Stretching zero-point energy of HAuF⁻

Consider the 2 bonds of HAuF⁻, leaving out all other motion: 1 is Au–F (2.071 Å, a = 1.84 Å⁻¹); 2 is Au–H (1.570 Å, a = 1.65 Å⁻¹). With Δrᵢ a bond's extension and aᵢ its Morse parameter, let xᵢ = aᵢΔrᵢ ∈ ℝ, pᵢ = −i∂/∂xᵢ and yᵢ = 1 − exp(−xᵢ). Wilson's kinetic matrix and B3LYP/def2-TZVPPD force constants, rounded and without couplings under 0.4%, give symmetric matrices g and f. In cm⁻¹, H = p·gp + y·fy, with

p·gp = 3.29p₁² + 45.8p₂² − 0.52p₁p₂,
y·fy = 14200y₁² + 25400y₂² + 2500y₁y₂.

Bound its lowest eigenvalue E. All claims are about this model, not about experiment.

Bounds, including any figure marked "at least" or "at most", are rounded outwards (lower ones down, upper ones up); within lower bounds, ε and d·η/2 are rounded up, and the bonds' energies down, while the full N is shrunk slightly. The percentages below come from the printed numbers.

Uncoupled, each bond would be a Morse oscillator with energy √(gᵢᵢfᵢᵢ) − gᵢᵢ/4, in all 215.3210 + 1067.1231 = 1282.4441. Since |2gᵢⱼpᵢpⱼ| ≤ ε(gᵢᵢpᵢ² + gⱼⱼpⱼ²) for ε = |gᵢⱼ|/√(gᵢᵢgⱼⱼ), and likewise for f, paying for the cross terms leaves the shares (0.978, 0.978) of the gᵢᵢ and (0.934, 0.934) of the fᵢᵢ. So E ≥ 205.77 + 1019.64 = 1225.41, and with one quantum in bond 1 the next level is at least 1632.13.

Completing a square with any vector field F(x) gives p·gp ≥ div F − F·g⁻¹F. Take F = N(y − η) for a matrix N with diagonal d, so that div F = Σdᵢ(1 − yᵢ), and put η = f⁻¹d/2. What remains is a quadratic form, and

E ≥ tr N − d·η/2 whenever f − Nᵀg⁻¹N ⪰ 0.

For N = diag(205.2, 1066.7) that matrix has the pivots 1400, 0.0273, and E ≥ 1271.9 − 11.62. The choice N = √(gf) makes the matrix vanish. Its trace is half the sum of the harmonic frequencies 431.3, 2156.7, which before their rounding is at least 1294.0346. It has d = (215.58, 1078.46) and η = (0.00575, 0.0209), whose unrounded values give d·η/2 ≤ 11.9146. A rounded version that passes the test exactly is N = [215.57, −1.93; 41.39, 1078.45], which gives 1282.105.

From above, take the product of exp(−bᵢ(1 − mᵢ)xᵢ + bᵢyᵢ), with b = (65.7, 23.55) and means ⟨y⟩ = m = (0.00577, 0.0209). Its energy is 635.477 (kinetic) + 635.451 (variances) + 11.869 (m·fm). Ritz's method multiplies it by polynomials in y. Each distance below is to the best opposite bound, 1282.121969 or 1282.121981, relative to the anharmonic correction 11.9146.

method | bound | distance | time
N diagonal | ≥ 1260.28 | 183% | 20 ms
N full (4 entries) | ≥ 1282.1200 | 0.017% | 1 ms
degree 0 (1 function) | ≤ 1282.80 | 5.7% | 10 ms
degree 2 (6 functions) | ≤ 1282.134 | 0.10% | 10 ms
degree 4 (15 functions) | ≤ 1282.122024 | 0.00046% | 10 ms
degree 6 (28 functions) | ≤ 1282.121981 | 0.00010% | 10 ms

Temple's inequality, with the variance 0.003824 at degree 6 and the next level's bound 1632.13, gives E ≥ 1282.121969. That beats the full N. So 1282.121969 ≤ E ≤ 1282.121981 for HAuF⁻, and the uncoupled value is too high by at least 0.32.

Relative to the diagonal, bonds 1 and 2 are coupled by −0.021 in g and 0.066 in f, and their y's have correlation −0.033 in the Ritz state. Ignoring it costs at most 22 from below (N diagonal) and at most 0.68 from above (a product).

For other masses, recalculate the full N, and the Ritz value at degree 6 with b and m adapted to the new g. A deuteron on bond 2 makes g₂₂ = 23.05 and 974.2121 ≤ E ≤ 974.2143.

Gaps and ratios use the printed bounds unless stated. Intermediate decimals and uncertified values are each rounded from full precision. The final lower bound is from Temple's inequality. The rounded N that is printed proves less.